The mixture A₆B₅ in a one-dimensional trap, with Gaussian forces

Six bosons A of mass 4 and five bosons B of mass 3 move in ℝ, each with p²/2m + ½mx² (ħ = ω = 1). A pair at distance r has V = 0.5 exp(−r²/4) for AA, V = 2 exp(−r²/4) for AB and V = 0 for BB. E is the ground-state energy.

Bounds, including those on the pairs' levels, are rounded outwards (lower ones down, upper ones up). The gap and percentages come from the printed numbers.

The total mass is 24 + 15 = 39. Post's identity makes H − 1/2 a sum of pair terms ½wp² + ½kr² + V, with k = mm′/39 and w = (m + m′)²/(39mm′). Bazley's projection certifies their levels.
pair | number | k | w | √(wk) | first order | level ≥
AA | 15 | 16/39 | 4/39 | 0.2051 | 0.1026 + 0.4714 | 0.5696
AB | 30 | 4/13 | 49/468 | 0.17949 | 0.0897 + 1.8684 | 1.4739
BB | 10 | 3/13 | 4/39 | 0.1538 | 0.0769 + 0 | 0.0769
So E ≥ 0.5 + 15 × 0.5696 + 30 × 1.4739 + 10 × 0.0769 = 54.0300.

The internal kinetic energy of A₆ and B₅ can be reshared, since any normalized mix of pᵢ − P/N, pⱼ − P′/N′ and two species' relative momentum is conjugate to r, with P and P′ their total momenta. A share s from N bosons of total mass M gives like pairs w = 4s/M, and n unlike pairs √w = Σ√(s(N − 1)²/Mn) + √((M + M′)²/39MM′n). A gives 0.29 (was 8/13) to AA and 0.71 (was 5/13) to AB; B gives 0.76 (was 8/13) to AB and 0.24 (was 5/13) to BB (0.24 s to optimize).
pair | w, rounded down | √(wk) | first order | level ≥
AA | 0.29 × 1/6 ≥ 0.048333 | 0.1408 | 0.0704 + 0.4798 | 0.5468
AB | [√(0.71 × 5/144) + √(0.76 × 8/225) + √(13/3600)]² ≥ 0.14553 | 0.2116 | 0.1058 + 1.8475 | 1.4966
BB | 0.24 × 4/15 ≥ 0.064000 | 0.1215 | 0.0608 + 0 | 0.0607
Now E ≥ 0.5 + 15 × 0.5468 + 30 × 1.4966 + 10 × 0.0607 = 54.2070.

From above take exp(−½Σar²), with a = 0.38 for AA, 0.0084 for AB and 0.36 for BB. A pair has ⟨r²⟩ = (1/2)R and ⟨exp(−r²/4)⟩ = (1 + R/4)^(−1/2), where R is its resistance in a network of conductances a. Modes within A have stiffness 6 × 0.38 + 5 × 0.0084 = 2.322 and within B have stiffness 6 × 0.0084 + 5 × 0.36 = 1.8504. Energies are rounded up.
pair | R | (1/4)a(1/m + 1/m′) | (1/4)kR | ⟨V⟩ | all such pairs
AA | 2/2.322 ≈ 0.8613 | 0.0475 | 0.0884 | 0.4536 | 8.8425
AB | (5/6)/2.322 + (4/5)/1.8504 + 1/0.2520 ≈ 4.7595 | 0.0013 | 0.3662 | 1.3516 | 51.5730
BB | 2/1.8504 ≈ 1.081 | 0.0600 | 0.0624 | 0 | 1.2240
With the centre of mass, E ≤ 62.1395.

So 54.2070 ≤ E ≤ 62.1395. The gap 7.9325 is 17% of the trial state's Σ|⟨V⟩| = 47.4, and resharing closed 2% of Post's. Gaussians of the unrounded widths overshoot the reshared levels by totals of 0.1384 for AA, 6.8653 for AB and 0.1651 for BB, leaving 0.7637 for the trial state's extra kinetic energy and rounding.

Changing only AB gives:
V for AB | A's share to AB | Post | reshared | upper
−2 exp(−r²/4) | 0.84 | −44.748 | −44.239 | −44.233
exp(−r²/4) | 0.19 | 39.030 | 39.199 | 39.675
4 exp(−r²/4) | 0.82 | 67.959 | 68.399 | 97.819